Density-matrix bounds for HNN as N1–N2–H bends, (7e, 7o)

The model geometry is Cs, with these bond lengths in Å: N1–N2 1.17; N2–H 1.06. Angle: H–N2–N1 118°. From there the angle N1–N2–H is set to θ = 90°, 105°, 120°, 135° and 150°. At each point H is the Coulomb Hamiltonian of 7 electrons in the 7 natural orbitals of a ²A′ CASSCF/cc-pVDZ solution, with 4 inner orbitals (4 a′) kept full. This finite model is defined by its integrals in double precision, and its lower bounds say nothing about the continuum.

Orbitals at 120° (Cs labels; main atomic weights):
1 (a′): σ(N1–N2); N1 2p 48%, N2 2p 43%
2 (a′): mixed; N2 2p 61%, N1 2p 21%
3 (a″): π(N1–N2); N2 2p 54%, N1 2p 46%
4 (a′): in-plane π*(N1–N2); N1 2p 69%, H 1s 13%
5 (a″): π*(N1–N2); N1 2p 54%, N2 2p 45%
6 (a′): σ*(N2–H); H 1s 45%, N2 2p 26%
7 (a′): σ*(N1–N2); N2 2p 35%, N1 2p 31%, N1 2s 17%

E(θ) is H's lowest doublet eigenvalue, in millihartree (mEh) from −109.422 hartree. The correlation energy will mean its depth below Φ, the high-spin determinant of these orbitals with most weight in that state. How do the lower bounds hold up along this path, and what do they prove about its shape?

Energy bounds are rounded outwards (lower ones down, upper ones up). The gaps and percentages that follow come from the printed numbers.

⟨H⟩ is linear in the one- and two-electron density matrices (the moments), so its minimum under conditions that every state obeys is a lower bound, here certified in interval arithmetic. The minimizing moments are called the optimum. With annihilators a, occupations n = a†a and their total N, ⟨B†B⟩ ≥ 0 for any linear combination B of monomials aa (D), a†a† (Q) or a†a (G). For aaa (T1) or a†aa (T2), the three-electron terms cancel in ⟨B†B + BB†⟩ ≥ 0. With S_z = S = 1/2, the sum rules are ⟨X(N↑ − 4)⟩ = ⟨X(N↓ − 3)⟩ = ⟨XS₊⟩ = 0 for X = 1 or a†a.

Full CI gives the trial state Ψ (²A′), which is numerically exact, so the gaps below are the lower bounds' own slack.
θ | natural occupations | weight of Φ | correlation energy | E ≤
90° | 1.98 1.97 1.93 1.00 0.07 0.03 0.02 | 0.94 | 112 | −99.648
105° | 1.98 1.97 1.93 1.00 0.07 0.03 0.02 | 0.94 | 114 | −115.727
120° | 1.98 1.97 1.93 1.01 0.07 0.03 0.02 | 0.94 | 117 | −116.924
135° | 1.98 1.97 1.93 1.01 0.07 0.02 0.02 | 0.94 | 118 | −107.766
150° | 1.98 1.97 1.93 1.01 0.07 0.02 0.01 | 0.94 | 118 | −91.135

Lower bounds, with each gap as a share of the correlation energy:
θ | DQ | DQG | DQG+T1 | DQG+T1+T2
90° | −679 (517%) | −107.25 (6.8%) | −102.50 (2.5%) | −99.992 (0.31%)
105° | −713 (524%) | −123.68 (7.0%) | −118.78 (2.7%) | −116.091 (0.32%)
120° | −730 (524%) | −125.06 (7.0%) | −120.29 (2.9%) | −117.327 (0.34%)
135° | −722 (521%) | −115.85 (6.9%) | −111.55 (3.2%) | −108.214 (0.38%)
150° | −679 (498%) | −98.83 (6.5%) | −95.00 (3.3%) | −91.578 (0.38%)
mean seconds | 0.4 | 0.7 | 1.3 | 8.4

Next is the DQG optimum, uncertified. An eigenvalue is the least value of a condition's mean square over B with coefficients of norm 1 (– if above −10⁻⁵).
θ | DQG gap | largest difference from Ψ's occupations | T1 eigenvalue | T2 eigenvalue | gap closed by T1
90° | 7.602 | 0.013 | −0.0056 | −0.0080 | 62%
105° | 7.953 | 0.014 | −0.0059 | −0.010 | 62%
120° | 8.136 | 0.014 | −0.0060 | −0.012 | 59%
135° | 8.084 | 0.013 | −0.0048 | −0.0091 | 53%
150° | 7.695 | 0.013 | −0.0042 | −0.0061 | 50%

At 120°, where the DQG gap is largest in mEh, Ψ has the leading weights |2221000⟩ 0.936, |2201200⟩ 0.022, |1211101⟩ 0.0077 (digits are occupations of that point's natural orbitals, in order). The DQG optimum violates T1, for example on orbitals 2 [mixed], 4 [in-plane π*(N1–N2)] and 6 [σ*(N2–H)]. Take B₁ = a₆↓a₆↑a₄↓ and B₂ = a₄↓a₂↓a₂↑ (braces are anticommutators).
rounded mean of | Ψ | DQG
{B₁†, B₁} = n₄↓n₆↑n₆↓ + (1−n₄↓)(1−n₆↑)(1−n₆↓) = 1 − n₄↓ − n₆↑ − n₆↓ + n₄↓n₆↑ + n₄↓n₆↓ + n₆↑n₆↓ | 0.9706 | 0.9757
{B₂†, B₂} = n₂↑n₂↓n₄↓ + (1−n₂↑)(1−n₂↓)(1−n₄↓) | 0.0062 | 0.0040
{B₁†, B₂} = [n₄↓ + (1−n₄↓)]a†₆↑a†₆↓a₂↓a₂↑ = a†₆↑a†₆↓a₂↓a₂↑ | −0.0657 | −0.0745
In the last column the cross term's size exceeds the Cauchy–Schwarz limit √(0.9757×0.0040) = 0.0625. For B = B₁ + 10B₂, ⟨B†B + BB†⟩ = 0.9757 + 100×0.0040 − 20×0.0745 = −0.1143, against 0.2766 in Ψ. Alone, this 2×2 block gives E ≥ −125.03, closing 0.4% of the gap.

That optimum also violates T2, for example on orbitals 2 [mixed], 3 [π(N1–N2)], 4 [in-plane π*(N1–N2)] and 5 [π*(N1–N2)]. Take B₁ = a†₄↑a₅↓a₃↑ and B₂ = a†₂↓a₅↓a₃↓.
rounded mean of | Ψ | DQG
{B₁†, B₁} = n₃↑(1−n₄↑)n₅↓ + (1−n₃↑)n₄↑(1−n₅↓) = n₄↑ − n₃↑n₄↑ + n₃↑n₅↓ − n₄↑n₅↓ | 0.0104 | 0.0112
{B₂†, B₂} = (1−n₂↓)n₃↓n₅↓ + n₂↓(1−n₃↓)(1−n₅↓) | 0.0024 | −0.0001
{B₁†, B₂} = [n₅↓ + (1−n₅↓)]a†₂↓a†₃↑a₄↑a₃↓ = a†₂↓a†₃↑a₄↑a₃↓ | −0.0025 | −0.0046
The last column's −0.0001 for B₂ is already impossible, and the cross term makes it worse. For B = B₁ + 2B₂, ⟨B†B + BB†⟩ = 0.0112 − 4×0.0001 − 4×0.0046 = −0.0076, against 0.0100 in Ψ. Alone, this 2×2 block gives E ≥ −125.03, closing 0.4% of the gap.

At 150°, Ψ has the leading weights |2221000⟩ 0.938, |2201200⟩ 0.021, |2112100⟩ 0.011. The DQG optimum violates T1, for example on orbitals 3 [π(N1–N2)] and 5 [π*(N1–N2)]. For B = a₅↓a₅↑a₃↓, {B†, B} = n₃↓n₅↑n₅↓ + (1−n₃↓)(1−n₅↑)(1−n₅↓) = 1 − n₃↓ − n₅↑ − n₅↓ + n₃↓n₅↑ + n₃↓n₅↓ + n₅↑n₅↓ has the mean 0.0007 in Ψ, but −0.0012 in that optimum. Alone, this inequality, the better of two tried, gives E ≥ −98.81, closing 0.3% of the gap.

One point's lower bound and another's upper bound enclose E(150°) − E(120°), which the trial energies put at 25.789.
conditions | at least | at most | width over that
DQG | −98.83 − (−116.924) = 18.094 | −91.135 − (−125.06) = 33.925 | 61%
DQG+T1 | −95.00 − (−116.924) = 21.924 | −91.135 − (−120.29) = 29.155 | 28%
DQG+T1+T2 | −91.578 − (−116.924) = 25.346 | −91.135 − (−117.327) = 26.192 | 3.3%
DQG+T1+T2 proves that 120° is the lowest of these points in this orbital space, whereas DQG+T1 cannot rule out 105°.